Ground-state bootstrap of a soft mode with three components

On the whole of ℝ³, with ħ = 1, H = ½(p_x² + p_y² + p_z²) + V and
  V = 0.5(x² + y² + z²) + (x² + y² + z²)² − (x²y² + x²z² + y²z²) − (x + y + z).
Bound the ground energy E₀ on both sides.

Bounds, including derived ones, are rounded outwards (lower ones down, upper ones up). Widths, growth factors and percentages come from the printed numbers, and keep two significant digits.

Expanded, V = x⁴ + x²y² + x²z² + y⁴ + y²z² + z⁴ + 0.5x² + 0.5y² + 0.5z² − x − y − z. The ground state is invariant under (y, z) → (z, y) and (x, y) → (y, x). The partial derivatives of V are
  V_x = 4x³ + 2xy² + 2xz² + x − 1
  V_y = 2x²y + 4y³ + 2yz² + y − 1
  V_z = 2x²z + 2y²z + 4z³ + z − 1
Stationarity, ⟨[H, O]⟩ = 0, gives
  O = xp_x: ⟨p_x²⟩ = 4⟨x⁴⟩ + 2⟨x²y²⟩ + 2⟨x²z²⟩ + ⟨x²⟩ − ⟨x⟩
  O = p_x: 4⟨x³⟩ + 2⟨xy²⟩ + 2⟨xz²⟩ + ⟨x⟩ − 1 = 0
So E₀ = ⟨ε⟩, with ε = 3x⁴ + 3x²y² + 3x²z² + 3y⁴ + 3y²z² + 3z⁴ + x² + y² + z² − 1.5x − 1.5y − 1.5z.

Every state has ⟨O†O⟩ ≥ 0, and the ground state also has ⟨O†[H, O]⟩ ≥ 0, as O cannot lower its energy. For O = ∂_x + W, with a polynomial W, these are ⟨P⟩ ≥ 0 and ⟨N⟩ ≥ 0, where
  P = xV_x + W² − W_x, N = ½V_xx − 2WV_x + 0.5|∇W|², and likewise in the other variables.

From below:
  O = ∂_x − 0.53 + 1.8x − 0.03y − 0.03z + 0.38x² + 0.18y² + 0.18z²: P₁ = 4.1444x⁴ + 2.1368x²y² + 2.1368x²z² + 0.0324y⁴ + 0.0648y²z² + 0.0324z⁴ + 1.368x³ − 0.0228x²y − 0.0228x²z + 0.648xy² + 0.648xz² − 0.0108y³ − 0.0108y²z − 0.0108yz² − 0.0108z³ + 3.8372x² − 0.108xy − 0.108xz − 0.1899y² + 0.0018yz − 0.1899z² − 3.668x + 0.0318y + 0.0318z − 1.5191
  O = ∂_y − 0.53 − 0.03x + 1.8y − 0.03z + 0.18x² + 0.38y² + 0.18z²: P₂ = 0.0324x⁴ + 2.1368x²y² + 0.0648x²z² + 4.1444y⁴ + 2.1368y²z² + 0.0324z⁴ − 0.0108x³ + 0.648x²y − 0.0108x²z − 0.0228xy² − 0.0108xz² + 1.368y³ − 0.0228y²z + 0.648yz² − 0.0108z³ − 0.1899x² − 0.108xy + 0.0018xz + 3.8372y² − 0.108yz − 0.1899z² + 0.0318x − 3.668y + 0.0318z − 1.5191
  O = ∂_z − 0.53 − 0.03x − 0.03y + 1.8z + 0.18x² + 0.18y² + 0.38z²: P₃ = 0.0324x⁴ + 0.0648x²y² + 2.1368x²z² + 0.0324y⁴ + 2.1368y²z² + 4.1444z⁴ − 0.0108x³ − 0.0108x²y + 0.648x²z − 0.0108xy² − 0.0228xz² − 0.0108y³ + 0.648y²z − 0.0228yz² + 1.368z³ − 0.1899x² + 0.0018xy − 0.108xz − 0.1899y² − 0.108yz + 3.8372z² + 0.0318x + 0.0318y − 3.668z − 1.5191
  ε − 0.5P₁ − 0.5P₂ − 0.5P₃ = 0.8954x⁴ + 0.8308x²y² + 0.8308x²z² + 0.8954y⁴ + 0.8308y²z² + 0.8954z⁴ − 0.6732x³ − 0.3072x²y − 0.3072x²z − 0.3072xy² − 0.3072xz² − 0.6732y³ − 0.3072y²z − 0.3072yz² − 0.6732z³ − 0.7287x² + 0.1071xy + 0.1071xz − 0.7287y² + 0.1071yz − 0.7287z² + 0.3022x + 0.3022y + 0.3022z + 2.27865
This equals 1.9 + vᵀGv, where the positive pivots of G's Gaussian elimination show that it is a sum of squares:
  v = (z², y², x², z, y, x, 1), G = [0.8954, 0.4154, 0.4154, −0.3366, −0.1536, −0.1536, −0.44; 0.4154, 0.8954, 0.4154, −0.1536, −0.3366, −0.1536, −0.44; 0.4154, 0.4154, 0.8954, −0.1536, −0.1536, −0.3366, −0.44; −0.3366, −0.1536, −0.1536, 0.1513, 0.05355, 0.05355, 0.1511; −0.1536, −0.3366, −0.1536, 0.05355, 0.1513, 0.05355, 0.1511; −0.1536, −0.1536, −0.3366, 0.05355, 0.05355, 0.1513, 0.1511; −0.44, −0.44, −0.44, 0.1511, 0.1511, 0.1511, 0.37865], pivots ≈ 0.90, 0.70, 0.63, 0.025, 0.024, 0.024, 0.014
Hence E₀ ≥ 1.9.

From above:
  O = ∂_x + 2.6x: N₄ = −20.8x⁴ − 10.4x²y² − 10.4x²z² + 0.8x² + y² + z² + 5.2x + 3.88
  O = ∂_y + 2.6y: N₅ = −10.4x²y² − 20.8y⁴ − 10.4y²z² + x² + 0.8y² + z² + 5.2y + 3.88
  O = ∂_z + 2.6z: N₆ = −10.4x²z² − 10.4y²z² − 20.8z⁴ + x² + y² + 0.8z² + 5.2z + 3.88
  −ε − 0.21N₄ − 0.21N₅ − 0.21N₆ − 0.12V_x − 0.12V_y − 0.12V_z = 1.368x⁴ + 1.368x²y² + 1.368x²z² + 1.368y⁴ + 1.368y²z² + 1.368z⁴ − 0.48x³ − 0.24x²y − 0.24x²z − 0.24xy² − 0.24xz² − 0.48y³ − 0.24y²z − 0.24yz² − 0.48z³ − 1.588x² − 1.588y² − 1.588z² + 0.288x + 0.288y + 0.288z − 2.0844
This equals −2.88 + vᵀGv:
  v = (z², y², x², z, y, x, 1), G = [1.368, 0.684, 0.684, −0.24, −0.12, −0.12, −0.84; 0.684, 1.368, 0.684, −0.12, −0.24, −0.12, −0.84; 0.684, 0.684, 1.368, −0.12, −0.12, −0.24, −0.84; −0.24, −0.12, −0.12, 0.092, 0, 0, 0.144; −0.12, −0.24, −0.12, 0, 0.092, 0, 0.144; −0.12, −0.12, −0.24, 0, 0, 0.092, 0.144; −0.84, −0.84, −0.84, 0.144, 0.144, 0.144, 0.7956], pivots ≈ 1.4, 1.0, 0.91, 0.050, 0.041, 0.019, 0.018
Hence E₀ ≤ 2.88.

Give weight 1 to x, y and z and weight 2 to each momentum. Both conditions, for all O up to a total weight, and stationarity, for products of two such O, form a semidefinite program in the moments. Its least and greatest ⟨H⟩ bound E₀, and its duals are checked exactly. The width between the bounds is relative to the zero-point energy, E₀ − min V ≈ 3.07.

constraints | free moments | lower | upper | width | seconds
⟨V⟩ with position moments only | 10 | −0.8088 | none | — | 0.02
weight 2, without ⟨O†[H, O]⟩ ≥ 0 | 9 | 1.95 | none | — | 0.03
weight 2 (13 operators) | 13 | 1.95 | 2.80 | 0.28 | 0.05
weight 3 (32 operators) | 34 | 2.2591 | 2.289 | 0.0097 | 0.3
weight 4 (71 operators) | 62 | 2.262632 | 2.26295 | 1.0×10⁻⁴ | 2
weight 5 (140 operators) | 118 | 2.26264607 | 2.26264625 | 5.9×10⁻⁸ | 18

Trial states give E₀ ≤ 2.2678 (Hartree product) and E₀ ≤ 2.26264610 (24 oscillator states a variable). The bootstrap's upper bound passes the first at weight 4.

With constraints left out at weight 4, each bound's distance from the opposite end of the best interval, [2.26264607, 2.26264610], grows by the factor in brackets:

restriction | lower | upper
momenta appear in no product | 2.250 (×900) | 2.77 (×1700)
no product of two momenta | 2.262561 (×6.0) | 2.26323 (×1.9)
no O above weight 2 mixes variables | 2.248 (×1000) | 2.295 (×110)
no O above weight 2 mixes three variables | 2.262631 (×1.1) | 2.26296 (×1.0)
⟨O†O⟩ only to weight 3 | 2.2613 (×95) | 2.2682 (×18)

The same constraints bound other means. The further columns are uncertified.

mean of | certified at weight 4 | a loose optimum at weight 2, without ⟨O†[H, O]⟩ ≥ 0 | Hartree product state
x | [0.21276, 0.21290] | 0.18 | 0.21
x² | [0.27024, 0.27036] | 0.30 | 0.27
xy | [0.04264, 0.04274] | 0.029 | 0.045
x⁴ | [0.19786, 0.19804] | 0.12 | 0.20
p_x² | [1.12827, 1.12855] | 0.95 | 1.13

O = y − z − 0.02xy + 0.02xz − 0.08y² + 0.08z² − 0.03x²y + 0.03x²z + 0.01xy² − 0.01xz² has zero mean, ⟨O[H, O]⟩ ≤ 0.9171 and ⟨O²⟩ ≥ 0.4189, so E₁ − E₀ ≤ 2.190 (diagonalization gives 2.181). The variance of x is at least 0.224, so the dipole sum rule makes its polarizability at least 4 × 0.224² ≥ 0.200. A Gaussian with variances 0.22, 0.22 and 0.22, centred at (0.21, 0.21, 0.21), gives E₀ ≤ 2.2961, above the best upper bound by 1.1% of the zero-point energy.